Weighted Anderson clusters for a spin-½ Heisenberg strip with three sites, two triangles and three pentagons per cell

Each cell n ∈ ℤ has spins aₙ, bₙ and cₙ of length ½ (ħ = 1), and

H = Σₙ [2 aₙ·bₙ + aₙ·aₙ₊₁ + bₙ·bₙ₊₁ + aₙ·bₙ₊₁ + bₙ·cₙ + cₙ·aₙ₊₂].

Bound the ground-state energy per cell, e, by sharing each coupling among its copies in a finite cluster, equally and then optimally.

Gaps come from the printed, rounded bounds.

If the translates of K add up to H, then e is at least K's lowest level. All bounds are verified and rounded outwards. On the consecutive sites c₁, a₂, b₂, c₂, a₃, b₃ (written c₁…b₃), equal shares give

K = a₂·b₂ + a₃·b₃ + a₂·a₃ + b₂·b₃ + a₂·b₃ + b₂·c₂ + c₁·a₃.

The sectors of K begin at −2.25 for total spin 0 (5 multiplets), −2.201 for 1 (9), −0.616 for 2 (5) and 1.75 for 3 (1). So e ≥ −2.25.

On b₁…b₃, equal shares give

K = a₂·b₂ + a₃·b₃ + a₂·a₃ + (1/2) (b₁·b₂ + b₂·b₃ + b₁·c₁ + b₂·c₂) + a₂·b₃ + c₁·a₃.

The sectors of K begin at −2.191 for total spin ½ (14 multiplets), −1.868 for 3/2 (14), −0.478 for 5/2 (6) and 1.75 for 7/2 (1). So e ≥ −2.191.

The lowest multiplet has ⟨a₂·b₂⟩ = −0.56 and ⟨a₃·b₃⟩ = −0.46; ⟨b₁·b₂⟩ = −0.26 and ⟨b₂·b₃⟩ = 0.12; ⟨b₁·c₁⟩ = −0.43 and ⟨b₂·c₂⟩ = −0.31. To first order, moving part of a positive coupling to a copy with a higher mean raises the level. Optimizing and rounding gives

K = 0.9 a₂·b₂ + 1.1 a₃·b₃ + a₂·a₃ + 0.3 b₁·b₂ + 0.7 b₂·b₃ + a₂·b₃ + 0.3 b₁·c₁ + 0.7 b₂·c₂ + c₁·a₃.

The sectors of K begin at −2.128 for total spin ½, −1.956 for 3/2, −0.515 for 5/2 and 1.75 for 7/2. So e ≥ −2.128. This cluster's −2.126 in the table below uses the shares before rounding.

Matrix-product states of bond dimension χ give e ≤ −1.735 (χ = 2), −1.836 (χ = 4), −1.882 (χ = 8), −1.899 (χ = 16), −1.903 (χ = 32) and −1.905 (χ = 48). For 11 of the 23 clusters tried, picked by their results, the table has the lower bound with equal shares, that level's total spin, and the bound with optimized shares. A gap is the distance to −1.905 as a fraction of |e| ≈ 1.905.

cluster | spins | states | equal shares | total spin | gap | optimized | gap | time
c₁…b₃ | 6 | 64 | −2.25 | 0 | 18% | −2.25 | 18% | 0.03 s
b₁…b₃ | 7 | 128 | −2.191 | ½ | 15% | −2.126 | 12% | 0.04 s
a₁…b₃ | 8 | 256 | −2.159 | 0 | 13% | −2.032 | 6.7% | 0.08 s
c₁…b₄ | 9 | 512 | −2.132 | ½ | 12% | −2.027 | 6.4% | 0.1 s
a₁…a₄ | 10 | 1024 | −2.237 | 0 | 17% | −2.017 | 5.9% | 0.3 s
b₁…b₄ | 10 | 1024 | −2.068 | 1 | 8.6% | −1.994 | 4.7% | 0.3 s
c₁…c₄ | 10 | 1024 | −2.147 | 0 | 13% | −2.027 | 6.4% | 0.3 s
a₁…b₄ | 11 | 2048 | −2.103 | ½ | 10% | −1.991 | 4.5% | 0.3 s
b₁…a₅ | 12 | 4096 | −2.193 | 0 | 15% | −1.981 | 4.0% | 1 s
b₁…b₅ | 13 | 8192 | −2.064 | ½ | 8.3% | −1.969 | 3.4% | 2 s
c₁…a₆ | 14 | 16384 | −2.040 | 0 | 7.1% | −1.957 | 2.7% | 4 s

So −1.957 ≤ e ≤ −1.905. The lower bound comes from the row c₁…a₆, by a separate certificate that is not printed. Optimized, a₁…b₃ already beats the −2.040 of 14 spins with equal shares. On a₁…b₄ optimizing gains 0.112. With the rest kept equal, reweighting aₙ·bₙ alone recovers 52% of the unrounded gain; aₙ·aₙ₊₁, bₙ·bₙ₊₁, aₙ·bₙ₊₁, bₙ·cₙ and cₙ·aₙ₊₂ alone, 93% (separate gains need not add up).

On c₁…a₆, the rounded shares below, listed from left to right, prove e ≥ −1.958. This cluster's −1.957 in the table above uses the shares before rounding. At the optimum, some state of the lowest level gives all copies of a term one mean. The means are uncertified.

term | copies' means at equal shares | new shares | common mean at the optimum | trial state
aₙ·bₙ | −0.69, −0.46, −0.54, −0.49 | 0.1, 0.68, 0.74, 0.48 | −0.553 | −0.567
aₙ·aₙ₊₁ | −0.06, −0.14, 0.03, −0.27 | 0.16, 0.37, 0.4, 0.07 | −0.089 | −0.077
bₙ·bₙ₊₁ | −0.02, −0.25, 0.01 | 0.23, 0.44, 0.33 | −0.095 | −0.077
aₙ·bₙ₊₁ | −0.02, 0.11, −0.06 | 0.2, 0.41, 0.39 | 0.035 | 0.035
bₙ·cₙ | −0.18, −0.32, −0.30, −0.47 | 0.15, 0.42, 0.29, 0.14 | −0.347 | −0.326
cₙ·aₙ₊₂ | −0.48, −0.37, −0.36, −0.54 | 0.2, 0.37, 0.35, 0.08 | −0.355 | −0.326

Periodic rings have the uncertified energies per cell −1.8900 for 3 cells (above [−1.957, −1.905]), −1.9735 for 4 (below) and −1.8684 for 5 (above).

With coupling J on aₙ·aₙ₊₁, bₙ·bₙ₊₁, aₙ·bₙ₊₁, bₙ·cₙ and cₙ·aₙ₊₂, the cluster b₁…b₃ has these rounded best shares. The upper bounds use χ ≤ 16.

J | equal-share bound | shares of aₙ·bₙ | bₙ·bₙ₊₁ | bₙ·cₙ | e ≥ | e ≤
0.25 | −1.613 | 1, 1 | 0, 0.25 | 0, 0.25 | −1.535 | −1.523
0.5 | −1.762 | 1, 1 | 0.1, 0.4 | 0, 0.5 | −1.653 | −1.599
1.5 | −3.101 | 0.8, 1.2 | 0.6, 0.9 | 1, 0.5 | −2.992 | −2.333
2 | −4.196 | 0.75, 1.25 | 0.75, 1.25 | 1.25, 0.75 | −4.095 | −3.121